Second-order bounds on the dipole moment μ_z of isocyanogen

Isocyanogen, CNCN, is linear, in the order C–N–C′–N′ along z. It has C–N = 1.19 Å, N–C′ = 1.31 Å and C′–N′ = 1.16 Å. Ĥ is the Coulomb Hamiltonian of 8 electrons (18 more are frozen) in 9 orbitals: 8σ² 9σ² 2π⁴ of Hartree–Fock (RHF) in cc-pVDZ, and the lowest 5 of the 7 virtual combinations closest to the STO-3G space. Its rounded integrals define a finite-basis problem, not the continuum one. Energies are in Eh, with totals counted from E(RHF) = −184.574 Eh. The Fock levels are 8σ −0.606 (92% on N′), 9σ −0.548 (94% on C), 2π −0.477 (45% on N′), 3π 0.156 (54% on C), 4π 0.376 (37% on C′) and 10σ 0.426 (50% on C′). Percentages are uncertified weights of orbitals on atoms and, below, of vectors in excitations i → a of the RHF determinant (only the largest are listed).

ψ is the lowest of 1386 ¹A₁ states (in C₂v), and A is the dipole moment μ_z, Σqz over all charges q, about the centre of nuclear charge (in D). Operators are projected on these states. Enclose ⟨A⟩ in ψ with a width quadratic in the error of the trial states φ: configuration interaction truncated by excitation rank. A sharp floor under the second level may be used. Bounds are rounded outwards. Widths are taken from the printed bounds; other table entries, intermediate steps and diagnostics use unrounded values.

As exceptions, shares of the width and ratios quoted in the text come from the printed numbers. The bound s on the sine of φ's angle to ψ is rounded up.

The one-electron matrix of A has the rounded eigenvalues −9.7, −7.6 (×2), −1.2 (×2), −0.3, 8.2 (×2), 10.8, and the frozen electrons add 8.1. Filling the unrounded ones from either end with 4 pairs gives A₋ = −45 ≤ A ≤ A₊ = 62. The second ¹A₁ level (90% 2π → 3π), rounded down, is β = 0.246. A verified Cholesky factorization of Ĥ − β plus a rank-one term proves that only ψ lies below it (this step needs the whole matrix, and is not timed below). Let E and a be the means in φ, r = (Ĥ − E)φ, σ = ‖r‖ and f = (A − a)φ. By Temple and Eckart, the sine of φ's angle to ψ is at most s = σ/√(σ² + (β − E)²).

For x ⊥ φ, subtracting [Ĥ, |x⟩⟨φ| − |φ⟩⟨x|] from A leaves ⟨A⟩ unchanged since ψ is an eigenstate (the hypervirial theorem). In φ, the mean becomes a′ = a − 2⟨r, x⟩ and the spread ρ = ‖f − Kx‖, where K is Ĥ − E projected off φ. Splitting ψ along and across φ then puts ⟨A⟩ between a′ ∓ 2sρ + s²(A∓ − a′ ∓ 2σ‖x‖), and solving Kx ≈ f removes the term linear in s.

CISDTQ5 has E = −0.0804 and σ = 0.01036, so s = 0.01036/√(0.01036² + 0.3264²) ≈ 0.0318. It has a = −1.349, ‖f‖ = 7.289 and ⟨r, f⟩ = −0.000138. On f, K has mean 0.60323 and root mean square 0.62327, so the best multiple is x = (0.60323/0.62327²) f = 1.55 f, with ρ = 7.289×√(1 − (0.60323/0.62327)²) ≈ 1.83. With x minimizing ρ among m vectors f, Kf, …:
m | ms | ρ | ‖x‖ | a′ | 2sρ | lower | upper
0 | – | 7.29 | 0 | −1.349 | 0.463 | −1.9 | −0.8
1 | 9 | 1.83 | 11.3 | −1.348 | 0.116 | −1.51 | −1.16
2 | 23 | 0.970 | 12.3 | −1.350 | 0.0616 | −1.46 | −1.22
4 | 39 | 0.398 | 12.8 | −1.349 | 0.0253 | −1.42 | −1.25
8 | 59 | 0.0443 | 12.9 | −1.349 | 0.00281 | −1.40 | −1.28
16 | 90 | 0.000315 | 12.9 | −1.349 | 2.00×10⁻⁵ | −1.40 | −1.28

At m = 8 the bounds are −1.349 − 0.00281 − 0.00101×(43.7 + 0.27) and −1.349 + 0.00281 + 0.00101×(63.3 + 0.27). The two terms in ρ are then 4.7% of the width, against 84% at m = 0. The last x is 83% 2π → 3π, and its largest contributions to a′ − a are −0.00020 (9σ² 2π⁴ → 3π³ 4π³), −0.00012 (9σ² 2π⁴ → 3π² 4π⁴) and 5.4×10⁻⁵ (8σ² 2π⁴ → 3π² 4π² 10σ²).

Diagonalization gives −1.3490, from which these errors are counted. Each row uses the first m within 15% of its best width, and the last column divides its width by 0.166, the distance from RHF's −1.515 to the uncertified true −1.349 (A₋ or A₊ marks a bound no better than that):
φ | dimension | σ | s | error of a | of the last a′ | width at m = 0 | m used | lower | upper | relative width
RHF | 1 | 0.319 | 0.793 | −0.17 | 0.16 | 96 | 1 | −40 | 50 | 540
CISD | 68 | 0.101 | 0.301 | −0.021 | −0.0040 | 19 | 4 | −6 | 6 | 72
CISDT | 280 | 0.0824 | 0.248 | 0.0042 | 0.0065 | 15 | 4 | −4.5 | 3.0 | 45
CISDTQ | 726 | 0.0172 | 0.0528 | 0.0022 | −7.2×10⁻⁵ | 1.9 | 8 | −1.48 | −1.16 | 1.9
CISDTQ5 | 1128 | 0.0104 | 0.0318 | 0.00012 | 9.5×10⁻⁵ | 1.1 | 8 | −1.40 | −1.28 | 0.72
CISDTQ56 | 1339 | 0.00147 | 0.00452 | 4.5×10⁻⁵ | −2.5×10⁻⁷ | 0.14 | 16 | −1.3499 | −1.3476 | 0.014

From CISD to CISDTQ56, s falls 67-fold, the plain width 140-fold and the corrected one 5200-fold. The RHF value, −1.51546, is first excluded by CISDTQ, and CISDTQ56 proves that correlation in this space raises ⟨A⟩ by 0.1655 to 0.1679 D. ⟨A⟩ is negative, as CISDTQ is the first to prove, so that the N′ end is the negative one. Of the uncertified shift, 0.166, changes of occupation (chiefly 8σ −0.014, 9σ −0.030, 2π −0.094, 3π +0.080 and 4π +0.050) supply 0.297. The other −0.131 is off-diagonal, A_pq times the density matrix, with its largest terms from 3π–4π (4×6.09×(−0.0122) ≈ −0.30), 2π–3π (4×3.97×0.0135 ≈ 0.21) and 8σ–10σ (2×1.18×0.0459 ≈ 0.11).

Changing C′–N′ from 1.16 Å, with new orbitals, CISDTQ56 gives:
C′–N′ | RHF | range | s | m | ρ | a′ | lower | upper
1.00 Å | −1.2 | [−46.1, 53.6] | 0.0018 | 16 | 9.6×10⁻⁵ | −1.01627 | −1.01642 | −1.01610
1.30 Å | −1.77 | [−45, 65] | 0.014 | 8 | 0.054 | −1.462 | −1.472 | −1.448
1.40 Å | −1.97 | [−46, 66] | 0.025 | 8 | 0.072 | −1.494 | −1.525 | −1.448

So ⟨A⟩ falls at each step up to 1.30 Å.